Ground-state bootstrap of a soft mode with two components

On the whole of ℝ², with ħ = 1, H = ½(p_x² + p_y²) + V and
  V = −0.5(x² + y²) − 0.25(x² + y²)² + 2x²y² + 0.1(x² + y²)³ − x².
Bound the ground energy E₀ on both sides.

Bounds, including derived ones, are rounded outwards (lower ones down, upper ones up). Widths and growth factors come from the printed numbers, and keep two significant digits.

Expanded, V = 0.1x⁶ + 0.3x⁴y² + 0.3x²y⁴ + 0.1y⁶ − 0.25x⁴ + 1.5x²y² − 0.25y⁴ − 1.5x² − 0.5y². The ground state is invariant under y → −y and x → −x. The partial derivatives of V are
  V_x = 0.6x⁵ + 1.2x³y² + 0.6xy⁴ − x³ + 3xy² − 3x
  V_y = 0.6x⁴y + 1.2x²y³ + 0.6y⁵ + 3x²y − y³ − y
Stationarity, ⟨[H, O]⟩ = 0, gives
  O = xp_x: ⟨p_x²⟩ = 0.6⟨x⁶⟩ + 1.2⟨x⁴y²⟩ + 0.6⟨x²y⁴⟩ − ⟨x⁴⟩ + 3⟨x²y²⟩ − 3⟨x²⟩
  O = yp_y: ⟨p_y²⟩ = 0.6⟨x⁴y²⟩ + 1.2⟨x²y⁴⟩ + 0.6⟨y⁶⟩ + 3⟨x²y²⟩ − ⟨y⁴⟩ − ⟨y²⟩
So E₀ = ⟨ε⟩, with ε = 0.4x⁶ + 1.2x⁴y² + 1.2x²y⁴ + 0.4y⁶ − 0.75x⁴ + 4.5x²y² − 0.75y⁴ − 3x² − y².

Every state has ⟨O†O⟩ ≥ 0, and the ground state also has ⟨O†[H, O]⟩ ≥ 0, as O cannot lower its energy. For O = ∂_x + W, with a polynomial W, these are ⟨P⟩ ≥ 0 and ⟨N⟩ ≥ 0, where
  P = xV_x + W² − W_x, N = ½V_xx − 2WV_x + 0.5|∇W|², and likewise in the other variables.

From below:
  O = ∂_x − 0.7x + 0.3x³ + 0.4xy²: P₁ = 0.69x⁶ + 1.44x⁴y² + 0.76x²y⁴ − 1.42x⁴ + 2.44x²y² − 3.41x² − 0.4y² + 0.7
  O = ∂_y + 0.7y + 0.9x²y − 0.1y³: P₂ = 1.41x⁴y² + 1.02x²y⁴ + 0.61y⁶ + 4.26x²y² − 1.14y⁴ − 0.9x² − 0.21y² − 0.7
  ε − 0.5P₁ − 0.5P₂ = 0.055x⁶ − 0.225x⁴y² + 0.31x²y⁴ + 0.095y⁶ − 0.04x⁴ + 1.15x²y² − 0.18y⁴ − 0.845x² − 0.695y²
This equals −1.53 + Σ vᵀGv, where the positive pivots of G's Gaussian elimination show that it is a sum of squares:
  v = (y², x², 1), G = [0.33, 0.281, −0.6985; 0.281, 0.244, −0.6075; −0.6985, −0.6075, 1.53], pivots ≈ 0.33, 0.0047, 0.017
  v = (xy², x³, x), G = [0.31, −0.1125, 0.294; −0.1125, 0.055, −0.142; 0.294, −0.142, 0.37], pivots ≈ 0.31, 0.014, 0.0032
  v = (y³, y), G = [0.095, −0.255; −0.255, 0.702], pivots ≈ 0.095, 0.018
Hence E₀ ≥ −1.53.

From above:
  O = ∂_x + 2.8x − 0.1xy²: N₃ = 0.12x⁶y² + 0.24x⁴y⁴ + 0.12x²y⁶ − 3.36x⁶ − 6.92x⁴y² − 2.76x²y⁴ + 7.1x⁴ − 15.58x²y² + 0.305y⁴ + 15.3x² + 1.22y² + 2.42
  O = ∂_y + 2.8y + 0.1x²y: N₄ = −0.12x⁶y² − 0.24x⁴y⁴ − 0.12x²y⁶ − 3.96x⁴y² − 6.52x²y⁴ − 3.36y⁶ + 0.305x⁴ − 14.78x²y² + 7.1y⁴ + 1.78x² + 4.1y² + 3.42
  −ε − 0.14N₃ − 0.14N₄ = 0.0704x⁶ + 0.3232x⁴y² + 0.0992x²y⁴ + 0.0704y⁶ − 0.2867x⁴ − 0.2496x²y² − 0.2867y⁴ + 0.6088x² + 0.2552y² − 0.8176
This equals −0.95 + Σ vᵀGv:
  v = (y², 1), G = [0.0193, −0.0409; −0.0409, 0.1324], pivots ≈ 0.019, 0.046
  v = (x³, x), G = [0.0704, −0.14335; −0.14335, 0.6088], pivots ≈ 0.070, 0.32
  v = (y³, x²y, y), G = [0.0704, 0.0496, −0.153; 0.0496, 0.3232, −0.1248; −0.153, −0.1248, 0.337], pivots ≈ 0.070, 0.29, 0.0035
Hence E₀ ≤ 0.95.

From below:
  O = ∂_x − 1.4x + 0.5x³ + 1.3xy²: P₅ = 0.85x⁶ + 2.5x⁴y² + 2.29x²y⁴ − 2.4x⁴ − 0.64x²y² − 2.54x² − 1.3y² + 1.4
  O = ∂_x − 1.8x + 0.6x³ + 1.1xy²: N₆ = −0.72x⁸ − 2.76x⁶y² − 3.36x⁴y⁴ − 1.32x²y⁶ + 3.36x⁶ + 2.92x⁴y² − 4.44x²y⁴ + 3.12x⁴ + 23.6x²y² + 0.905y⁴ − 15.54x² − 0.48y² + 0.12
  O = ∂_y + 0.6y + 1.1x²y: P₇ = 1.81x⁴y² + 1.2x²y⁴ + 0.6y⁶ + 4.32x²y² − y⁴ − 1.1x² − 0.64y² − 0.6
  O = ∂_y + 0.1y + 1.2x²y + 0.1y³: N₈ = −1.44x⁶y² − 3x⁴y⁴ − 1.68x²y⁶ − 0.12y⁸ − 7.32x⁴y² + 1.56x²y⁴ + 0.08y⁶ + 1.02x⁴ + 6.84x²y² + 1.945y⁴ + 1.62x² − 1.27y² − 0.495
  ε − 0.55P₅ − 0.014N₆ − 0.57P₇ − 0.051N₈ = 0.01008x⁸ + 0.11208x⁶y² + 0.20004x⁴y⁴ + 0.10416x²y⁶ + 0.00612y⁸ − 0.11454x⁶ − 0.87426x⁴y² − 0.7609x²y⁴ + 0.05392y⁶ + 0.4743x⁴ + 1.71036x²y² − 0.291865y⁴ − 0.84106x² + 0.15129y² − 0.404435
This equals −0.95 + Σ vᵀGv:
  v = (y⁴, x²y², x⁴, x², 1), G = [0.00612, −0.00492, −0.00758, 0.04355, −0.0564325; −0.00492, 0.0052, 0.00604, −0.03513, 0.04518; −0.00758, 0.00604, 0.01008, −0.05727, 0.0729; 0.04355, −0.03513, −0.05727, 0.3285, −0.42053; −0.0564325, 0.04518, 0.0729, −0.42053, 0.545565], pivots ≈ 0.0061, 0.0012, 6.9×10⁻⁴, 0.0024, 0.0040
  v = (y³, y), G = [0.05392, −0.0895; −0.0895, 0.15129], pivots ≈ 0.054, 0.0027
  v = (xy³, x³y, xy), G = [0.114, 0.105, −0.424; 0.105, 0.1, −0.402; −0.424, −0.402, 1.62], pivots ≈ 0.11, 0.0033, 0.0030
Hence E₀ ≥ −0.95.

Give weight 1 to x and y and weight 3 to each momentum. Both conditions, for all O up to a total weight, and stationarity, for products of two such O, form a semidefinite program in the moments. Its least and greatest ⟨H⟩ bound E₀, and its duals are checked exactly. The width between the bounds is relative to the zero-point energy, E₀ − min V ≈ 3.41.

constraints | free moments | lower | upper | width | seconds
⟨V⟩ with position moments only | 9 | −4.0835 | none | — | 0.02
weight 3, without ⟨O†[H, O]⟩ ≥ 0 | 9 | −1.39 | none | — | 0.03
weight 3 (12 operators) | 12 | −1.39 | 0.54 | 0.57 | 0.06
weight 4 (21 operators) | 21 | −0.81 | 0.09 | 0.26 | 0.08
weight 5 (33 operators) | 31 | −0.698 | −0.31 | 0.11 | 0.1
weight 6 (51 operators) | 42 | −0.67378 | −0.574 | 0.029 | 0.3
weight 7 (75 operators) | 57 | −0.6728575 | −0.67218 | 2.0×10⁻⁴ | 1
weight 8 (105 operators) | 75 | −0.67285218 | −0.672805 | 1.4×10⁻⁵ | 2
weight 9 (145 operators) | 93 | −0.67285196 | −0.67285193 | 8.8×10⁻⁹ | 8

Trial states give E₀ ≤ −0.55 (Hartree product) and E₀ ≤ −0.67285184 (60 oscillator states a variable). The bootstrap's upper bound passes the first at weight 6.

With constraints left out at weight 7, each bound's distance from the opposite end of the best interval, [−0.67285196, −0.67285193], grows by the factor in brackets:

restriction | lower | upper
no product of two momenta | −0.67308 (×41) | −0.51 (×240)
no O above weight 3 mixes variables | −0.709 (×6500) | −0.0001 (×1000)
⟨O†O⟩ only without momenta | −0.6741 (×220) | −0.642 (×46)
⟨O†[H, O]⟩ ≥ 0 only to weight 6, stationarity kept | −0.672900 (×8.6) | −0.636 (×55)
no O of weight 7 acts on y | −0.67334 (×88) | −0.605 (×100)

The same constraints bound other means. The further columns are uncertified.

mean of | certified at weight 7 | a loose optimum at weight 3, without ⟨O†[H, O]⟩ ≥ 0 | Hartree product state
x² | [1.8260, 1.8280] | 1.72 | 1.96
y² | [0.23527, 0.23560] | 0.87 | 0.17
x²y² | [0.30371, 0.30389] | 0.047 | 0.33
x⁴ | [4.9152, 4.9218] | 4.67 | 5.30
p_x² | [0.9683, 0.9715] | 0.75 | 1.12

The covariance of x² and y² is in [−0.1270, −0.1257], so they are anticorrelated. O = x − 0.1x³ − 0.05xy² has zero mean, ⟨O[H, O]⟩ ≤ 0.168 and ⟨O²⟩ ≥ 0.9784, so E₁ − E₀ ≤ 0.172 (diagonalization gives 0.141). The variance of x is at least 1.826, so the dipole sum rule makes its polarizability at least 4 × 1.826² ≥ 13.337.